Stability against breakup of a negative biexciton with hole mass 1 and electron masses 1.5, 1 and 1 in a plane

Five point charges move in a continuous plane, with H = Σ pᵢ²/2mᵢ + Σᵢ<ⱼ qᵢqⱼ/rᵢⱼ and ħ = 1. Particles 1 to 5 have charges −1, +1, +1, −1, −1 and masses 1.5, 1, 1, 1, 1. E is the bottom of the spectrum, at zero total momentum, with identical particles symmetric in space. Labels such as 12 name groups of particles. Is there a bound state, and by how much?

All bounds are rounded outwards (lower ones down, upper ones up). Percentages come from the printed numbers and, except the first trial function's, are rounded down.

By the HVZ theorem the continuum starts at the lowest breakup into two fragments. A trial energy proves binding only against lower bounds on those. A fragment with no attraction counts as 0, and a pair with attraction −g/r and ν = 1/mᵢ + 1/mⱼ has −2g²/ν. Triples are bounded below by a verified local energy (Barta) or by their pairs, and quadruples by a splitting into triples. Upper bounds come from Gaussians or from their own breakups. Rounded outwards:
12, 13: g = 1, ν = 5/3, energy −1.2
24, 25, 34, 35: g = 1, ν = 2, energy −1
123: [−1.35096, −1.33978], at least 11% below its pair 12
124, 125, 134, 135: [−1.26874, −1.25926], at least 4.9% below its pair 12
234, 235: [−1.12963, −1.12158], at least 12% below its pair 24
245, 345: [−1.12963, −1.12158], at least 12% below its pair 24
1234, 1235: [−2.85414, −2.41327]
1245, 1345: [−1.60675, −1.25926]
2345: [−2.56427, −2.19287]

The breakups, up to symmetry, are:
fragments | their charges | energy
1234 + 5 | 0, −1 | [−2.85414, −2.41327]
245 + 13 | −1, 0 | [−2.32963, −2.32158]
124 + 35 | −1, 0 | [−2.26874, −2.25926]
2345 + 1 | 0, −1 | [−2.56427, −2.19287]
123 + 45 | +1, −2 | [−1.35096, −1.33978]
1245 + 3 | −2, +1 | [−1.60675, −1.25926]
234 + 15 | +1, −2 | [−1.12963, −1.12158]
145 + 23 | −3, +2 | 0
The threshold is in [−2.85414, −2.41327].

A first trial function is exp(−Σ aᵢⱼrᵢⱼ²), with a₁₂ = a₁₃ = 0.24, a₂₄ = a₂₅ = a₃₄ = a₃₅ = 0.075 and the rest zero. Its kinetic energy is Σaν ≈ (2 × 0.24 × 5/3 + 4 × 0.075 × 2) ≈ 1.400. Each ⟨1/r⟩ is √(2π/Ω), where Ω is the pair's resistance in a network of conductances aᵢⱼ: Ω₁₂ = Ω₁₃ = 3.365, Ω₁₄ = Ω₁₅ = 8.750, Ω₂₃ = 5.128, Ω₂₄ = Ω₂₅ = Ω₃₄ = Ω₃₅ = 7.949, Ω₄₅ = 13.33. The potential energy is −2 × 1.366 + 2 × 0.8474 + 1.107 − 4 × 0.8891 + 0.6866 ≈ −2.800. The total, about −1.400, is 51% short of −2.85414.

Sums of such Gaussians, symmetrized and with every aᵢⱼ locally optimized as a random search adds terms, under a growing cap on their widths, give in ball arithmetic the upper bounds U. Margins are relative, and rounded down.
Gaussians | U | margin below −2.85414 | below −2.41327 (no proof) | seconds
1 | −1.870 | −34.5% | −22.6% | 0.04
4 | −2.365 | −17.2% | −2.01% | 0.2
12 | −2.582 | −9.54% | 6.99% | 0.8
35 | −2.63849 | −7.56% | 9.33% | 2.6
100 | −2.65140 | −7.11% | 9.86% | 8.7
300 | −2.65346 | −7.04% | 9.95% | 37

The best U is 0.24 below the fragments' own upper bound, but two upper bounds prove nothing. Binding stays unproved until 1234 + 5 can be shown to lie above −2.65346. A separate splitting of H into triples gives E ≥ −3.9332, so the binding energy is at most 1.52.

In the last trial state (⟨1/r⟩ is rounded so as to raise the energy, and ⟨r⟩ is uncertified):
pairs | qᵢqⱼ | ⟨1/r⟩ | ⟨r⟩ | ⟨r⟩ of the pair alone
12, 13 | −1 | 1.6776 | 1.27 | 0.833
14, 15 | +1 | 0.81085 | 1.89 | –
23 | +1 | 0.97088 | 1.59 | –
24, 25, 34, 35 | −1 | 1.3125 | 1.59 | 1.00
45 | +1 | 0.70621 | 2.15 | –